Temple's bound with a proved gap for an open chain of 14 sites in the Hubbard model

The 14 sites have one orbital each, and the 13 bonds are 1–2–…–14. The Hamiltonian is H = −t Σ hᵢⱼ + Σ εᵢnᵢ + U Σ nᵢ↑nᵢ↓, where hᵢⱼ = Σσ (c†ᵢσ cⱼσ + h.c.) hops along a bond. Here t = 1 and U = 3, so energies are in units of t. The site energy εᵢ is −1 on sites 6 and 9, and 0 elsewhere.

With five electrons and total spin 3/2, this finite lattice model has 12,012 multiplets, with energies E₀ ≤ E₁ ≤ …. We bound E₀ from both sides, using only products of the Hamiltonian with vectors.

Bounds are rounded outwards: lower ones (including Temple's ρ) down, and upper ones (the mean energies) up. Differences and percentages come from the printed numbers.

Temple's inequality says that a state with mean energy m and variance σ² gives E₀ ≥ m − σ²/(ρ − m), provided that m < ρ ≤ E₁. It follows from ⟨(H − E₀)(H − ρ)⟩ ≥ 0. A Ritz value for E₁ is an upper bound, so it can't serve as ρ. But the repulsion is positive, so no level Eⱼ falls as U grows, and at U = 0 all are known. The one-electron levels are −2.3240, −2.0702, −1.6761, −1.5841, −1, −0.8006, −0.3276, 0.1399, 0.3752, 1, 1.1741, 1.4986, 1.7784 and 1.8163. Listing their occupations from the lowest up, the free quartets begin:

level | occupations | energy
E₀ | 2111 | −9.9784
E₁ | 1211 | −9.7246
E₂ | 21101 | −9.3943
E₃ | 1121 | −9.3305
E₄ | 21011 | −9.3023
E₅ | 1112 | −9.2385
E₆ | 211001 | −9.1949
E₇ | 12101 | −9.1405
E₈ | 210101 | −9.1029
E₉ | 12011 | −9.0485
E₁₀ | 121001 | −8.9411
E₁₁ | 20111 | −8.9082
E₁₂ | 120101 | −8.8491

The free E₁ gives ρ = −9.725, but at U = 3 the best trial state has m = −9.257251, which is above it. So start from E₁₂ ≥ −8.850 and raise U in steps, with the start and the steps planned from the numerical low spectrum up to the final U. Eⱼ ≥ x means that at most j levels lie below x, so finding i of them in a window under x leaves at most j − i below the window, there and at all larger U. Residuals verify each value to 10⁻⁴ (0.3 s in all, without the planning).

U | known | eigenvalues found below that | conclusion
0.15 | E₁₂ ≥ −8.850 | −8.8652, −8.8835 | E₁₀ ≥ −8.884
0.4 | E₁₀ ≥ −8.884 | −8.8993, −8.9507, −8.9990, −9.0522, −9.1167, −9.1478 | E₄ ≥ −9.148
0.7 | E₄ ≥ −9.148 | −9.1578, −9.1593 | E₂ ≥ −9.160
2.2 | E₂ ≥ −9.160 | −9.1743 | E₁ ≥ −9.175

So ρ = −9.175 is valid at U = 3, whereas such a chain from E₁₀ or E₁₁ is estimated to end near −9.31 or −9.21. The trial states are Lanczos vectors grown from the free ground quartet, which has Σ⟨nᵢ↑nᵢ↓⟩ = 2×0.00005 + 2×0.0007 + 2×0.0027 + 2×0.0057 + 2×0.0175 + 2×0.1416 + 2×0.0298 = 0.3961, and so m ≈ −9.9784 + 3×0.3961. The tridiagonal matrix begins with −8.79, −3.41, −4.21, −4.76, −3.89 on its diagonal and 1.47, 2.03, 2.28, 2.25 beside it. Lehmann's bound is Temple's for the vector of the same Krylov space that makes it highest. Widths are shares of the 0.467 that m gains in all.

Lanczos steps | m ≥ E₀ | σ² | ρ − m | Temple | width | Lehmann | width
0 | −8.790 | 2.15 | −0.385 | no bound | – | no bound | –
1 | −9.164 | 0.251 | −0.011 | no bound | – | no bound | –
2 | −9.2219 | 0.0671 | 0.0469 | −10.66 | 308% | −10.40 | 252%
3 | −9.242 | 0.0304 | 0.067 | −9.70 | 98% | −9.55 | 66%
4 | −9.2499 | 0.0152 | 0.0749 | −9.46 | 45% | −9.37 | 26%
6 | −9.255 | 0.00332 | 0.080 | −9.297 | 9.0% | −9.279 | 5.1%
8 | −9.25699 | 0.000579 | 0.08199 | −9.2641 | 1.5% | −9.2609 | 0.84%
10 | −9.25716 | 0.000161 | 0.08216 | −9.2592 | 0.44% | −9.25810 | 0.20%
12 | −9.257216 | 0.0000744 | 0.082216 | −9.25813 | 0.20% | −9.25754 | 0.069%
15 | −9.257251 | 0.000019 | 0.082251 | −9.25749 | 0.051% | −9.257335 | 0.018%

Taking E₀ ≈ −9.257251, after four steps the upper bound is off by 0.0074 and Temple's by 0.20. The inequality allows the admixed states to sit at ρ, 0.0823 above E₀, while their typical excitation energy σ²/(m − E₀) is 0.0152/0.0074 ≈ 2.1. The numerical E₁ ≈ −9.076 in place of ρ would narrow Temple's last bracket by a factor of 2.20. Temple's last bound is −9.25749, and Lehmann's best gives −9.257335 ≤ E₀ ≤ −9.257251. This quartet is nondegenerate, with the next at least 0.082251 higher.